Two coupled potential curves

(a) A particle on the line with two internal states has H = −d²/dx² + [[V₁, C], [C, V₂]] (ħ²/2m = 1), with V₁ = x² + x, V₂ = x² − x + 4 and C = 2x. Enclose its lowest energy E₀.
(b) As in (a), with V₂ = x² − 4x + 4.

Bounds are rounded outwards (lower ones down, upper ones up). Gaps and percentages come from the rounded numbers as printed.

(a) Each channel obeys −d²/dx² ≥ W′ − W² with a W of its own. So with Uᵢ = Vᵢ + Wᵢ′ − Wᵢ², H ≥ E if U₁ > E and (U₁ − E)(U₂ − E) ≥ C² everywhere.

Take W₁ = W₂ = x/2 + 1/2, and E = −1/5. Then
  U₁ − E = 3x²/4 + x/2 + 9/20 = (3/4)(x + 1/3)² + 11/30
  U₂ − E = 3x²/4 − 3x/2 + 89/20
  (U₁ − E)(U₂ − E) − C² = 9x⁴/16 − 3x³/4 − 43x²/40 + 31x/20 + 801/400 = (9/16)(x² − 2x/3 − 4/3)² + (7/40)(x + 11/7)² + 1597/2800
so E₀ ≥ −1/5 = −0.2.

Take W₁ = 3x/4 + 1/2 and W₂ = x/4, and E = −1/8. Then
  U₁ − E = 7x²/16 + x/4 + 5/8 = (7/16)(x + 2/7)² + 33/56
  U₂ − E = 15x²/16 − x + 35/8
  (U₁ − E)(U₂ − E) − C² = 105x⁴/256 − 13x³/64 − 7x²/4 + 15x/32 + 175/64 = (105/256)(x² − 26x/105 − 7/3)² + (1/73920)(x − 385/2)² + 1369x²/9856
so E₀ ≥ −1/8 = −0.125.

Upper bound. Put exp(−a(x − bᵢ)²/2) in channel i, with overlap exp(−a(b₁ − b₂)²/4). For a = 1, b₁ = −1 and b₂ = −3/2, the channels' energies are 1/2 + 1/2 = 1 and 1/2 + 1/2 + 31/4 = 35/4, and their coupling is −5e^(−1/16)/2. So E₀ ≤ 39/8 − √((31/8)² + 25e^(−1/8)/4) < 0.344.

So −0.125 ≤ E₀ ≤ 0.344, a gap of 53% of the height above the lower adiabatic curve's minimum (0.883). Numerically (uncertified) E₀ ≈ 0.2768. On the same scale the lower bounds −0.200 and −0.125 miss it by 54% and 46%, and the upper by 7.6%.

(b) Take W₁ = W₂ = x/2 − 3/4, and E = −2. Then
  U₁ − E = 3x²/4 + 7x/4 + 31/16 = (3/4)(x + 7/6)² + 11/12
  U₂ − E = 3x²/4 − 13x/4 + 95/16
  (U₁ − E)(U₂ − E) − C² = 9x⁴/16 − 9x³/8 − 121x²/32 + 131x/32 + 2945/256 = (9/16)(x² − x − 31/8)² + (1/64)(x − 17/2)² + 1975/1024
so E₀ ≥ −2.

Take W₁ = x/8 − 1/8 and W₂ = 3x/4 − 7/4, and E = −3/2. Then
  U₁ − E = 63x²/64 + 33x/32 + 103/64 = (63/64)(x + 11/21)² + 75/56
  U₂ − E = 7x²/16 − 11x/8 + 51/16
  (U₁ − E)(U₂ − E) − C² = 441x⁴/1024 − 231x³/256 − 807x²/512 + 275x/256 + 5253/1024 = (441/1024)(x² − 22x/21 − 3)² + (137/256)(x − 209/137)² + 37/4384
so E₀ ≥ −3/2 = −1.5.

For a = 1, b₁ = 2 and b₂ = 9/4, the channels' energies are 1/2 + 1/2 + 6 = 7 and 1/2 + 1/2 + 1/16 = 17/16, and their coupling is 17e^(−1/64)/4. So E₀ ≤ 129/32 − √((95/32)² + 289e^(−1/32)/16) < −1.099.

So −1.500 ≤ E₀ ≤ −1.099, a gap of 41% of the height above the lower adiabatic curve's minimum (0.973). Numerically (uncertified) E₀ ≈ −1.1221. On the same scale the lower bounds −2.000 and −1.500 miss it by 90% and 39%, and the upper by 2.4%.